Density-matrix bounds for vinylphosphaethyne (H₂CCHCP) as the C1–P bond stretches, (6e, 6o)

The model geometry is planar Cs, with these bond lengths in Å: C1–P 1.55; C1–C2 1.42; C2–C3 1.34; C2–H1 1.10; C3–H2 1.09; C3–H3 1.09. Angles: P–C1–C2 180°, C1–C2–C3 125°, H1–C2–C3 119°, H2–C3–C2 121°, H3–C3–C2 121°. Dihedral: C1–C2–C3–H2 180°. From there C1–P is set to r = 1.3, 1.55, 1.9, 2.2, 2.6, 3.1 and 3.9 Å, the pieces moving rigidly. At each point H is the Coulomb Hamiltonian of 6 electrons in the 6 natural orbitals of a ¹A′ CASSCF/6-31G solution, with 15 inner orbitals (13 a′, 2 a″) kept full. This finite model is defined by its integrals in double precision, and its lower bounds say nothing about the continuum.

Orbitals at 1.55 Å (Cs labels; main atomic weights):
1 (a′): σ(C1–P); P 3p 47%, C1 2s 26%
2 (a″): π(C1–P); P 3p 51%, C1 2p 47%
3 (a′): in-plane π(C1–P); P 3p 51%, C1 2p 48%
4 (a′): in-plane π*(C1–P); C1 2p 50%, P 3p 48%
5 (a″): π*(C1–P); C1 2p 48%, P 3p 47%
6 (a′): σ*(C1–P); P 3p 44%, C1 2s 30%

E(r) is H's lowest singlet eigenvalue, in millihartree (mEh) from −455.919 hartree. The correlation energy will mean its depth below the restricted Hartree–Fock solution of H that is reached from Φ, the closed-shell determinant of these orbitals with most weight in that state. How do the lower bounds hold up along this path, and do MP2 or coupled cluster fall below them?

Energy bounds are rounded outwards (lower ones down, upper ones up), and MP2, CCSD and CCSD(T) energies towards E. The bounds' gaps, and the percentages that follow, come from the printed numbers.

⟨H⟩ is linear in the one- and two-electron density matrices (the moments), so its minimum under conditions that every state obeys is a lower bound, here certified in interval arithmetic. The minimizing moments are called the optimum. With annihilators a, occupations n = a†a and their total N, ⟨B†B⟩ ≥ 0 for any linear combination B of monomials aa (D), a†a† (Q) or a†a (G). For aaa (T1) or a†aa (T2), the three-electron terms cancel in ⟨B†B + BB†⟩ ≥ 0. The moments are spin-invariant, and obey the sum rules ⟨X(N − 6)⟩ = ⟨XS_z⟩ = 0 for X = 1 or a†a.

Full CI gives the trial state Ψ (¹A′), which is numerically exact, so the gaps below are the lower bounds' own slack.
r | natural occupations | weight of Φ | correlation energy | E ≤
1.3 Å | 1.98 1.95 1.95 0.05 0.05 0.02 | 0.94 | 84.7 | 30.753
1.55 Å | 1.97 1.92 1.92 0.08 0.08 0.03 | 0.91 | 107 | −106.784
1.9 Å | 1.95 1.84 1.83 0.17 0.16 0.05 | 0.82 | 147 | −66.14
2.2 Å | 1.89 1.71 1.68 0.32 0.29 0.11 | 0.69 | 175 | 2.99
2.6 Å | 1.71 1.41 1.39 0.61 0.59 0.29 | 0.40 | 197 | 68.01
3.1 Å | 1.37 1.12 1.12 0.88 0.88 0.63 | 0.16 | 230 | 96.977
3.9 Å | 1.12 1.03 1.02 0.98 0.97 0.88 | 0.08 | 262 | 103.924

Lower bounds, with each gap as a share of the correlation energy:
r | DQ | DQG | DQG+T1 | DQG+T1+T2
1.3 Å | −349 (448%) | 27.32 (4.1%) | 28.807 (2.3%) | 30.303 (0.53%)
1.55 Å | −611 (471%) | −111.94 (4.8%) | −110.10 (3.1%) | −107.699 (0.86%)
1.9 Å | −799 (499%) | −76.39 (7.0%) | −72.51 (4.3%) | −68.31 (1.5%)
2.2 Å | −939 (538%) | −11.15 (8.1%) | −5.58 (4.9%) | −0.30 (1.9%)
2.6 Å | −1124 (605%) | 52.16 (8.0%) | 60.76 (3.7%) | 65.20 (1.4%)
3.1 Å | −1310 (612%) | 90.03 (3.0%) | 95.974 (0.44%) | 96.677 (0.13%)
3.9 Å | −1502 (613%) | 103.132 (0.30%) | 103.914 (0.0038%) | 103.920 (0.0015%)
mean seconds | 0.07 | 0.1 | 0.2 | 0.9

Next is the DQG optimum, uncertified. An eigenvalue is the least value of a condition's mean square over B with coefficients of norm 1 (– if above −10⁻⁵).
r | DQG gap | largest difference from Ψ's occupations | T1 eigenvalue | T2 eigenvalue | gap closed by T1
1.3 Å | 3.433 | 0.0041 | −0.0040 | −0.0057 | 43%
1.55 Å | 5.156 | 0.0095 | −0.0071 | −0.011 | 36%
1.9 Å | 10.25 | 0.020 | −0.012 | −0.018 | 38%
2.2 Å | 14.14 | 0.013 | −0.020 | −0.029 | 39%
2.6 Å | 15.85 | 0.035 | −0.071 | −0.079 | 54%
3.1 Å | 6.947 | 0.087 | −0.083 | −0.10 | 86%
3.9 Å | 0.792 | 0.039 | −0.079 | −0.10 | 99%

At 1.55 Å, Ψ has the leading weights |222000⟩ 0.911, |211110⟩ 0.023, |220200⟩ 0.022 (digits are occupations of that point's natural orbitals, in order). The DQG optimum violates T1, for example on orbitals 1 [σ(C1–P)], 2 [π(C1–P)], 3 [in-plane π(C1–P)], 4 [in-plane π*(C1–P)], 5 [π*(C1–P)] and 6 [σ*(C1–P)]. Take B₁ = a₄↑a₂↓a₂↑, B₂ = a₆↓a₃↑a₁↑ and B₃ = a₅↓a₃↑a₂↑, with {B₁†, B₂} = 0 (braces are anticommutators).
rounded mean of | Ψ | DQG
{B₁†, B₁} = n₂↑n₂↓n₄↑ + (1−n₂↑)(1−n₂↓)(1−n₄↑) = 1 − n₂↑ − n₂↓ − n₄↑ + n₂↑n₂↓ + n₂↑n₄↑ + n₂↓n₄↑ | 0.0471 | 0.0515
{B₂†, B₂} = n₁↑n₃↑n₆↓ + (1−n₁↑)(1−n₃↑)(1−n₆↓) | 0.0059 | 0.0057
{B₃†, B₃} = n₂↑n₃↑n₅↓ + (1−n₂↑)(1−n₃↑)(1−n₅↓) | 0.0088 | 0.0052
{B₁†, B₃} = [n₂↑ + (1−n₂↑)]a†₂↓a†₄↑a₅↓a₃↑ = a†₂↓a†₄↑a₅↓a₃↑ | −0.0171 | −0.0172
{B₂†, B₃} = [n₃↑ + (1−n₃↑)]a†₁↑a†₆↓a₅↓a₂↑ = a†₁↑a†₆↓a₅↓a₂↑ | −0.0020 | −0.0046
For B = B₁ + 2B₂ + 3B₃, the last column gives ⟨B†B + BB†⟩ = 0.0515 + 4×0.0057 + 9×0.0052 − 6×0.0172 − 12×0.0046 = −0.0373, against 0.0233 in Ψ. Alone, this 3×3 block gives E ≥ −111.78, closing 3.1% of the gap.

That optimum also violates T2, for example on orbitals 2 [π(C1–P)], 4 [in-plane π*(C1–P)] and 5 [π*(C1–P)]. Take B₁ = a†₅↓a₅↑a₄↑ and B₂ = a†₄↓a₅↑a₂↑.
rounded mean of | Ψ | DQG
{B₁†, B₁} = n₄↑n₅↑(1−n₅↓) + (1−n₄↑)(1−n₅↑)n₅↓ = n₅↓ + n₄↑n₅↑ − n₄↑n₅↓ − n₅↑n₅↓ | 0.0089 | 0.0046
{B₂†, B₂} = n₂↑(1−n₄↓)n₅↑ + (1−n₂↑)n₄↓(1−n₅↑) | 0.0016 | −0.0003
{B₁†, B₂} = −[n₅↑ + (1−n₅↑)]a†₄↑a†₄↓a₅↓a₂↑ = −a†₄↑a†₄↓a₅↓a₂↑ | 0.0000 | 0.0033
The last column's −0.0003 for B₂ is already impossible, and the cross term makes it worse. For B = B₁ − 2B₂, ⟨B†B + BB†⟩ = 0.0046 − 4×0.0003 − 4×0.0033 = −0.0098, against 0.0153 in Ψ. Alone, this 2×2 block gains next to nothing.

At 2.6 Å, where the DQG gap is largest in mEh, Ψ has the leading weights |222000⟩ 0.402, |211110⟩ 0.119, |220200⟩ 0.115. The DQG optimum violates T1, for example on orbitals 1 [σ(C1–P)], 2 [π(C1–P)], 3 [in-plane π(C1–P)], 5 [π*(C1–P)] and 6 [σ*(C1–P)]. Take B₁ = a₅↑a₃↑a₂↑ and B₂ = a₆↑a₃↑a₁↑.
rounded mean of | Ψ | DQG
{B₁†, B₁} = n₂↑n₃↑n₅↑ + (1−n₂↑)(1−n₃↑)(1−n₅↑) = 1 − n₂↑ − n₃↑ − n₅↑ + n₂↑n₃↑ + n₂↑n₅↑ + n₃↑n₅↑ | 0.021 | 0.008
{B₂†, B₂} = n₁↑n₃↑n₆↑ + (1−n₁↑)(1−n₃↑)(1−n₆↑) | 0.021 | 0.005
{B₁†, B₂} = [n₃↑ + (1−n₃↑)]a†₂↑a†₅↑a₆↑a₁↑ = a†₂↑a†₅↑a₆↑a₁↑ | −0.008 | −0.022
In the last column the cross term's size exceeds the Cauchy–Schwarz limit √(0.008×0.005) = 0.006. For B = B₁ + B₂, ⟨B†B + BB†⟩ = 0.008 + 0.005 − 2×0.022 = −0.031, against 0.026 in Ψ. Alone, this 2×2 block gives E ≥ 52.81, closing 4.1% of the gap.

That optimum also violates T2, for example on orbitals 2 [π(C1–P)], 3 [in-plane π(C1–P)], 4 [in-plane π*(C1–P)], 5 [π*(C1–P)] and 6 [σ*(C1–P)]. Take B₁ = a†₆↓a₃↑a₂↑ and B₂ = a†₆↓a₅↑a₄↑.
rounded mean of | Ψ | DQG
{B₁†, B₁} = n₂↑n₃↑(1−n₆↓) + (1−n₂↑)(1−n₃↑)n₆↓ = n₆↓ + n₂↑n₃↑ − n₂↑n₆↓ − n₃↑n₆↓ | 0.452 | 0.476
{B₂†, B₂} = n₄↑n₅↑(1−n₆↓) + (1−n₄↑)(1−n₅↑)n₆↓ | 0.067 | −0.001
{B₁†, B₂} = [(1−n₆↓) + n₆↓]a†₂↑a†₃↑a₅↑a₄↑ = a†₂↑a†₃↑a₅↑a₄↑ | −0.071 | −0.110
The last column's −0.001 for B₂ is already impossible, and the cross term makes it worse. For B = B₁ + 3B₂, ⟨B†B + BB†⟩ = 0.476 − 9×0.001 − 6×0.110 = −0.193, against 0.629 in Ψ. Alone, this 2×2 block gives E ≥ 52.38, closing 1.4% of the gap.

At 3.9 Å, Ψ has the leading weights |211110⟩ 0.098, |121101⟩ 0.085, |112011⟩ 0.085. The DQG optimum violates T1, for example on orbitals 1 [σ(C1–P)], 2 [π(C1–P)], 3 [in-plane π(C1–P)], 4 [in-plane π*(C1–P)], 5 [π*(C1–P)] and 6 [σ*(C1–P)]. Take B₁ = a₄↓a₂↑a₁↑, B₂ = a₆↓a₅↑a₄↑ and B₃ = a₆↓a₃↑a₂↑, with {B₁†, B₂} = 0.
rounded mean of | Ψ | DQG
{B₁†, B₁} = n₁↑n₂↑n₄↓ + (1−n₁↑)(1−n₂↑)(1−n₄↓) = 1 − n₁↑ − n₂↑ − n₄↓ + n₁↑n₂↑ + n₁↑n₄↓ + n₂↑n₄↓ | 0.277 | 0.340
{B₂†, B₂} = n₄↑n₅↑n₆↓ + (1−n₄↑)(1−n₅↑)(1−n₆↓) | 0.281 | 0.255
{B₃†, B₃} = n₂↑n₃↑n₆↓ + (1−n₂↑)(1−n₃↑)(1−n₆↓) | 0.273 | 0.115
{B₁†, B₃} = −[n₂↑ + (1−n₂↑)]a†₁↑a†₄↓a₆↓a₃↑ = −a†₁↑a†₄↓a₆↓a₃↑ | 0.220 | 0.182
{B₂†, B₃} = [n₆↓ + (1−n₆↓)]a†₄↑a†₅↑a₃↑a₂↑ = a†₄↑a†₅↑a₃↑a₂↑ | 0.111 | 0.161
For B = B₁ + B₂ − 2B₃, the last column gives ⟨B†B + BB†⟩ = 0.340 + 0.255 + 4×0.115 − 4×0.182 − 4×0.161 = −0.317, against 0.326 in Ψ. Alone, this 3×3 block, the better of two tried, gives E ≥ 103.148, closing 2.0% of the gap.

MP2, CCSD (iterated from the CISD amplitudes) and CCSD(T) are floating-point values for the same H, on the restricted Hartree–Fock solution that Φ relaxes to. A value below a lower bound is marked with the first rung that shows it. A – means that the method was not run, the reference being too poor, or did not converge. A ? means that the printed bounds do not decide. Unmarked values lie above E.
r | HOMO–LUMO gap (hartree) | MP2 | CCSD | CCSD(T)
1.3 Å | 0.71 | 36.1 | 31.63 | 31.53
1.55 Å | 0.55 | −103.5 | −104.80 | −105.08
1.9 Å | 0.40 | −67.22 ? | −60.7 | −62.5
2.2 Å | 0.32 | 76.9 | 13.3 | −13.1 < DQG
2.6 Å | 0.24 | 182.9 | 95.8 | 15.8 < DQG
3.1 Å | 0.18 | 241.5 | – | –
3.9 Å | 0.13 | 253.2 | – | –
CCSD(T) is below this H's exact energy at 2.2 Å and 2.6 Å, at 2.6 Å by at least 65.20 − 15.8 = 49.4 mEh (25% of the correlation energy).

One point's lower bound and another's upper bound enclose E(3.9 Å) − E(1.55 Å), which the trial energies put at 210.708.
conditions | at least | at most | width over that
DQG | 103.132 − (−106.784) = 209.916 | 103.924 − (−111.94) = 215.864 | 2.8%
DQG+T1 | 103.914 − (−106.784) = 210.698 | 103.924 − (−110.10) = 214.024 | 1.6%
DQG+T1+T2 | 103.920 − (−106.784) = 210.704 | 103.924 − (−107.699) = 211.623 | 0.44%
DQG proves that 1.55 Å is the lowest of these points in this orbital space, whereas DQ cannot rule out 1.3 Å, 1.9 Å, 2.2 Å, 2.6 Å, 3.1 Å or 3.9 Å.